Two electrons in a hard sphere of radius 4

In atomic units two electrons have H = −½∇₁² − ½∇₂² + 1/r₁₂, in the continuum ball r < 4, with ψ = 0 at its wall. Enclose E, the lowest ¹S level.

Bounds are rounded outwards (lower ones, floors and orbital energies down, and upper ones and Ritz values up). Gaps and differences come from the printed numbers.

Inside the ball 1/r₁₂ ≥ 0.125, which leaves independent electrons. Their orbitals, bounded by local energies and named as in hydrogen, put floors under the first levels. The last column is an estimate from above, from the largest basis below.
level | orbitals | their energies | floor | Ritz value
1 | 1s 1s | 0.3084, 0.3084 | 0.7418 | 1.0100
2 | 2p 2p | 0.6309, 0.6309 | 1.3868 | 1.6942
3 | 1s 2s | 0.3084, 1.2337 | 1.6671 | 2.0039
4 | 3d 3d | 1.0380, 1.0380 | 2.2010 | 2.5184
5 | 2s 2s | 1.2337, 1.2337 | 2.5924 | 2.9107
Given a floor ρ under level 2, Temple's inequality is E ≥ ⟨H⟩ − variance/(ρ − ⟨H⟩) for ⟨H⟩ < ρ. Lehmann's method optimizes it, and can use any later floor that exceeds the previous level's Ritz value, as at levels 2, 4 and 5.

Let x₁, x₂ and x₁₂ be the distances in units of the radius. Trial functions are (1 − x₁)(1 − x₂) times a polynomial Q in them.
Q = 1 has, in the unit ball, ⟨−½∇₁²⟩ = 5 and ⟨1/x₁₂⟩ = 25/14. In H these count 0.125 and 0.25 times, for both electrons. So ⟨H⟩ ≈ 0.62500 + 0.44643, and E ≤ 1.0715. With variance 0.1482, Temple subtracts 0.1482/0.3154: E ≥ 0.601, which is weaker than level 1's floor.
Q = 1 + x₁₂ has ⟨−½∇₁²⟩ = 42999/8248 and ⟨1/x₁₂⟩ = 1555/1031. So ⟨H⟩ ≈ 0.65166 + 0.37706, and E ≤ 1.0288. With variance 0.07808, Temple subtracts 0.07808/0.3581: E ≥ 0.810.
Q = 7(x₁ + x₂) + 10x₁₂ − 10(x₁² + x₂²) + 5x₁x₂ − 2(x₁x₁₂ + x₂x₁₂) has ⟨−½∇₁²⟩ ≈ 5.26505 and ⟨1/x₁₂⟩ ≈ 1.41155. So ⟨H⟩ ≈ 0.65813 + 0.35289, and E ≤ 1.0111. With variance 0.008023, Temple subtracts 0.008023/0.3758: E ≥ 0.9896.

All Q up to a given degree, with gaps relative to ⟨1/r₁₂⟩ ≈ 0.352:
degree | functions | level whose floor is used | Lehmann lower | Ritz upper | relative gap | seconds, given the integrals
0 | 1 | 2 | 0.60 | 1.072 | 1.3 | 0.005
1 | 3 | 2 | 0.81 | 1.027 | 0.62 | 0.009
2 | 7 | 2 | 1.0009 | 1.01088 | 0.028 | 0.01
3 | 13 | 4 | 1.00959 | 1.010037 | 0.0013 | 0.01
4 | 22 | 4 | 1.009934 | 1.0099684 | 9.8e-5 | 0.01
5 | 34 | 5 | 1.0099631 | 1.00996483 | 4.9e-6 | 0.02
7 | 70 | 5 | 1.009964584 | 1.0099646424 | 1.7e-7 | 0.02
9 | 125 | 5 | 1.009964629 | 1.0099646400 | 3.1e-8 | 0.03
11 | 203 | 4 | 1.0099646376 | 1.0099646398 | 6.3e-9 | 0.06
The first of these printed bounds to beat the floor 0.7418 is at degree 1.

At degree 5, keeping only some powers of x₁₂, with the best Ritz value standing for E:
powers | functions | Lehmann | Ritz | E − Lehmann | Ritz − E
0 only | 12 | 0.82 | 1.049 | 0.19 | 0.039
0, 2, 4 | 20 | 1.000 | 1.0111 | 0.010 | 0.0011
0, 1 | 21 | 1.00959 | 1.010032 | 3.7e-4 | 6.7e-5

The best function's kinetic energy is 0.6575 (uncertified). As the radius varies:
radius | lower | upper
2.4 | 2.398662 | 2.398663
3.2 | 1.465899 | 1.465900
4 | 1.009964 | 1.009965
4.8 | 0.749504 | 0.749505